Stark shift of sulfolane at 5 kV/cm

Treat sulfolane (SMILES O=S1(=O)CCCC1), in one puckered conformation, as a rigid rotor with principal axes a, b and c, ignoring nuclear spin and any torsion or inversion (whose tunnelling can average away a component of a real dipole). Its calculated dipole (B3LYP/def2-SVPD) is 5.45 D along the a axis, 0.11 D along the b axis and 0.27 D along the c axis. With no angular momentum about the field, a state is a function of the field's direction n = (x, y, z) in the frame (a, b, c). In GHz, with its rounded rotational constants, a coupling of 0.5034 per D·kV/cm and L = −i n×∇ on the unit sphere,

H = 3.66 L_x² + 1.98 L_y² + 1.85 L_z² − 13.7x − 0.3y − 0.7z.

Bound its lowest eigenvalue E, and how well 5 kV/cm orients the dipole. All claims are about this model, not about experiment.

Bounds, including derived ones and any figure marked "at least", are rounded outwards (lower ones down, upper ones up), and the field term's minimum is rounded down. Gaps and percentages come from the printed bounds.

The field term alone gives E ≥ −13.7212. To use the kinetic energy, take Barta's bound E ≥ min Hψ/ψ with ψ = exp(k·n). The linear part of this local energy is (3.83k_x − 13.7)x + (5.51k_y − 0.3)y + (5.64k_z − 0.7)z, and the rest is −3.66(n×k)_x² − 1.98(n×k)_y² − 1.85(n×k)_z². Cancelling the linear part, with k ≈ (3.58, 0.0544, 0.124), proves E ≥ −25.4, worse than before. The better choice k = (1.6, 0.03, 0.067) has

Hψ/ψ ≈ −7.572x − 0.1347y − 0.3221z − 0.0106x² + 0.1776xy + 0.4245xz − 4.7524y² + 0.0147yz − 5.0721z².

Add 5.085(x² + y² + z² − 1), which is zero, and complete the squares:

5.074(x + 0.0175y + 0.04183z − 0.7461)² + 0.331(y + 0.011z − 0.003314)² + 0.003988(z − 0.6735)² − 7.9115.

Done in exact fractions, this gives E ≥ −7.912.

From above, k = (1.87, 0.03, 0.08) has |⟨n⟩| = coth 2|k| − 1/(2|k|) = 0.734019, with |k| = 1.87195, and energy (0.734019/1.87195)(1.915·1.87² + 2.755·0.03² + 2.82·0.08² − 13.7·1.87 − 0.3·0.03 − 0.7·0.08). Hence E ≤ −7.437.

For a convergent ladder, keep the spherical harmonics up to J, and within the rest replace the field term by its minimum, about −13.7212. That lowers H and leaves only shell J + 1 coupled; higher shells lie above 1.85(J + 2)(J + 3) − 13.7212. At J = 0 the coupled levels solve E = −13.7²/[3(−9.89 − E)] − 0.3²/[3(−8.21 − E)] − 0.7²/[3(−8.08 − E)], and the bound is the least of all these.

J | lower | Ritz (upper) | gap/|E| | time
0 | −15 | 0 | 201% | 4 ms
1 | −9.6 | −6.2 | 46% | 4 ms
2 | −7.57 | −7.35 | 2.9% | 5 ms
3 | −7.4695 | −7.4634 | 0.082% | 6 ms
4 | −7.467670 | −7.467580 | 0.0012% | 7 ms
5 | −7.4676509 | −7.4676501 | 1.1×10⁻⁵% | 8 ms

So the exponentials miss E by 6.0% from below and 0.41% from above, and the ladder passes them at J = 2 and J = 3. Second-order perturbation theory, −(13.7²/3.83 + 0.3²/5.51 + 0.7²/5.64)/3 = −16.37, is too low by at least 8.9. Harmonic libration about the field, with quanta 7.134 and 7.373, gives half their sum less 13.7212, or −6.468, too high by at least 0.99. Taken alone, the dipole along a gives [−7.4552, −7.4551], the dipole along b gives [−0.0054408, −0.0054407] and the dipole along c gives [−0.028854, −0.028853]; their sum is too low by at least 0.021.

E is concave in the field, and its slope against the relative field is −√(13.7² + 0.3² + 0.7²)⟨cos⟩, for the angle between dipole and field. At 4.95 and 5.05 kV/cm it is at least −7.36709 and −7.56841, against at most −7.46765 midway. So (−7.36709 + 7.46765)/0.01 ≤ √(13.7² + 0.3² + 0.7²)⟨cos⟩ ≤ (−7.46765 + 7.56841)/0.01, and for sulfolane ⟨cos⟩ lies in [0.7328, 0.7344]. The last Ritz state has ⟨n⟩ = (0.733, 0.013, 0.03), uncertified, for a dipole along (0.998, 0.022, 0.051). The next eigenvalue of this H, 3.83 above E without a field, lies in [1.548136, 1.548146] by the last row's matrices, which is 9.01578 to 9.01580 above it.

Gaps and ratios use the printed bounds unless stated. Intermediate decimals and uncertified values are each rounded from full precision. The comparisons with E use the table's best bounds, which are tighter than the worked exponentials'.